Bose–Hubbard model on the kagome lattice at fixed chemical potential: moment bootstrap

Each site of the infinite kagome lattice (corner-sharing triangles) holds any number of bosons, n = b†b. A site has 4 neighbours.
H = −Σ_⟨ij⟩ (b_i†b_j + h.c.) + (5/2) Σ n_i(n_i − 1) − Σ n_i.
Bound e, the lowest energy per site over all particle numbers.

Bounds and proved ranges are rounded outwards (lower ends down, upper ends up). Gaps come from the rounded bounds.

For a first lower bound, dropping (b_i − b_j)†(b_i − b_j) ≥ 0 from every bond leaves (5/2)n(n − 1) − 5n on each site. For n = 0, 1, 2, … this convex function starts 0, −5, −5, 0, so e ≥ −5.

Trial states give the upper bounds −3.384 from a mean-field product with ⟨n⟩ = 1.26 and |⟨b⟩| = 1.06; −3.430 from a product of clusters of 3 sites.

The bootstrap works with the moments of a large periodic lattice's ground state, which stays a ground state when averaged over the space group, complex conjugation and the global phase. Let 1 be a neighbour of site 0, and average over the choices. Then
e = −⟨n⟩ + (5/2)⟨b†²b²⟩ − 4⟨b₀†b₁⟩.
Minimizing this under constraints that the ground state obeys gives a lower bound. For any operators O, the matrix ⟨O†O′⟩ is positive (positivity), and ⟨[H, O]⟩ = 0 (stationarity). As no O can lower the energy, the matrix G(O, O′) = ½⟨O†[H, O′] + O′†[H, O]⟩ is positive too (stability). For example,
G(b, b) = ⟨n⟩ − 5⟨b†²b²⟩ + 4⟨b₀†b₁⟩
G(b†, b†) = −1 + 9⟨n⟩ + 5⟨b†²b²⟩ − 4⟨b₀†b₁⟩
G(n, n) = 4⟨b₀†b₁⟩
G(b², b²) = −3⟨b†²b²⟩ − 10⟨b†³b³⟩ + 8⟨b₀†²b₀b₁⟩
G(b†b², b†b²) = −4⟨b†²b²⟩ − 14⟨b†³b³⟩ − 5⟨b†⁴b⁴⟩ + 8⟨b₀†²b₀b₁⟩ + 4⟨b₀†³b₀²b₁⟩
G(b†², b†²) = 6 + 72⟨n⟩ + 63⟨b†²b²⟩ + 10⟨b†³b³⟩ − 16⟨b₀†b₁⟩ − 8⟨b₀†²b₀b₁⟩
G(b, b†b²) = −4⟨b†²b²⟩ − 5⟨b†³b³⟩ + 4⟨b₀†²b₀b₁⟩

The first rung is positivity for the operators 1, b₀², b₀³, and b, b† and n on site 0 and its 4 neighbours. Later rungs add stationarity and stability, which grow with the moments in use, and these groups of operators with their adjoints (not counting any that the first rung has):
hops (8 operators): b_i†b_j, n_j on bonds at site 0
far (44 operators): b within three steps
two-step (28 operators): b_i†b_k for two-step paths that contain site 0, other than the hops
cubics (42 operators): b_i, n_i b_i, n_i b_j, b_i†b_j² on the hops' bonds
pairs (17 operators): b_i², b_i b_j there
quartics (25 operators): b_i†²b_i², b_i†²b_i b_j, n_i n_j there
integers: ⟨O†(n₀ − m)(n₀ − m − 1)O′⟩ is positive, for m = 0…3 and O of degree 2 or less
Each dual certificate is checked in interval arithmetic. Its residual is controlled by a priori bounds ⟨b†ᵏbᵏ⟩ ≤ 2.0, 2.0, 2.3, 3.1, … for k = 1, 2, …, which follow from G(bᵏ, bᵏ) ≥ 0.

Each row keeps the earlier constraints. Where there was a choice, the first column shows the gap that each candidate would leave, and the best was taken. Gaps to −3.430 are relative to the size of the best trial state's hopping energy, which is 4.51.
gap if added | added | moments | largest matrix | e ≥ | gap | seconds (other candidates excluded)
– | first rung | 9 | 6 | −5.626 | 49% | 0.03
– | stationarity and stability | 15 | 6 | −5.626 | 49% | 0.03
hops 10%, far 49%, two-step 16%, cubics 12%, pairs 49%, quartics 38%, integers 35% | hops | 58 | 14 | −3.903 | 10% | 0.05
far 10%, two-step 7.9%, cubics 7.1%, pairs 8.0%, quartics 6.4%, integers 10% | quartics | 154 | 39 | −3.720 | 6.4% | 0.1
far 6.4%, two-step 4.5%, cubics 6.0%, pairs 6.4%, integers 6.4% | two-step | 368 | 67 | −3.631 | 4.5% | 0.4
far 4.4%, cubics 3.9%, pairs 4.3%, integers 4.5% | cubics | 509 | 67 | −3.608 | 3.9% | 0.9
far 3.2%, pairs 3.9%, integers 3.9% | far | 848 | 67 | −3.574 | 3.2% | 3
pairs 3.2%, integers 3.2% | pairs | 848 | 67 | −3.574 | 3.2% | 3
– | integers | 861 | 67 | −3.573 | 3.2% | 3
The last rung has 104 stationarity equations. Its gap is 7.1%* without quartics, 5.8% without stability, 4.3% without cubics, 4.0% without two-step, 3.9% without far, 3.9% without hops, 3.3% without stationarity and still 3.2% without integers or without pairs. An asterisk means that the solver stalled short of the optimum, and the entry is the best that was certified with those constraints or some of them.

Some optimal moments of the first and last rungs follow. They are uncertified, and quantities at an optimum use their unrounded values. Extremizing a moment on the last rung, with the energy held below the best trial state's, proves a range for it. A dash marks a first-rung moment that isn't in e.
moment | first rung | last rung | proved range
⟨n⟩ | 1.50 | 1.28 | 1.18 to 1.37
⟨b†²b²⟩ | 0.75 | 0.92 | 0.73 to 1.07
⟨b₀†b₁⟩ | 1.50 | 1.15 | 1.01 to 1.21
⟨n₀n₁⟩ | – | 1.55 | 1.31 to 1.76
⟨b†³b³⟩ | – | 0.35 | 0.22 to 0.43
At the last optimum, G(b, b†b²)² ≤ G(b, b) G(b†b², b†b²) reads 0.998² ≤ 1.27 × 2.20. The density is strictly between 1 and 2, which excludes a Mott insulator of integer filling. In all, −3.573 ≤ e ≤ −3.430. Fitted to the last rung's moments, the operator A ≈ b₀ + 0.58n₀b₀ − 0.36 Σ_j b_j + 0.026n₀ Σ_j b_j − 0.069 Σ_j n_j b_j has ⟨A†A⟩ = 0.0016 before rounding, against 1.3 for its first term alone, so its square is a nearly tight constraint.

With stationarity, stability, hops, quartics and two-step added, at other chemical potentials:
coefficient of Σ n | e ≥ | trial state's e | ⟨n⟩
3/2 | −1.09 | −0.94 | 0.48 to 0.87
1/4 | −2.19 | −2.01 | 0.73 to 1.15
−9/4 | −5.41 | −5.18 | 1.28 to 1.68
−7/2 | −7.52 | −7.26 | 1.55 to 1.95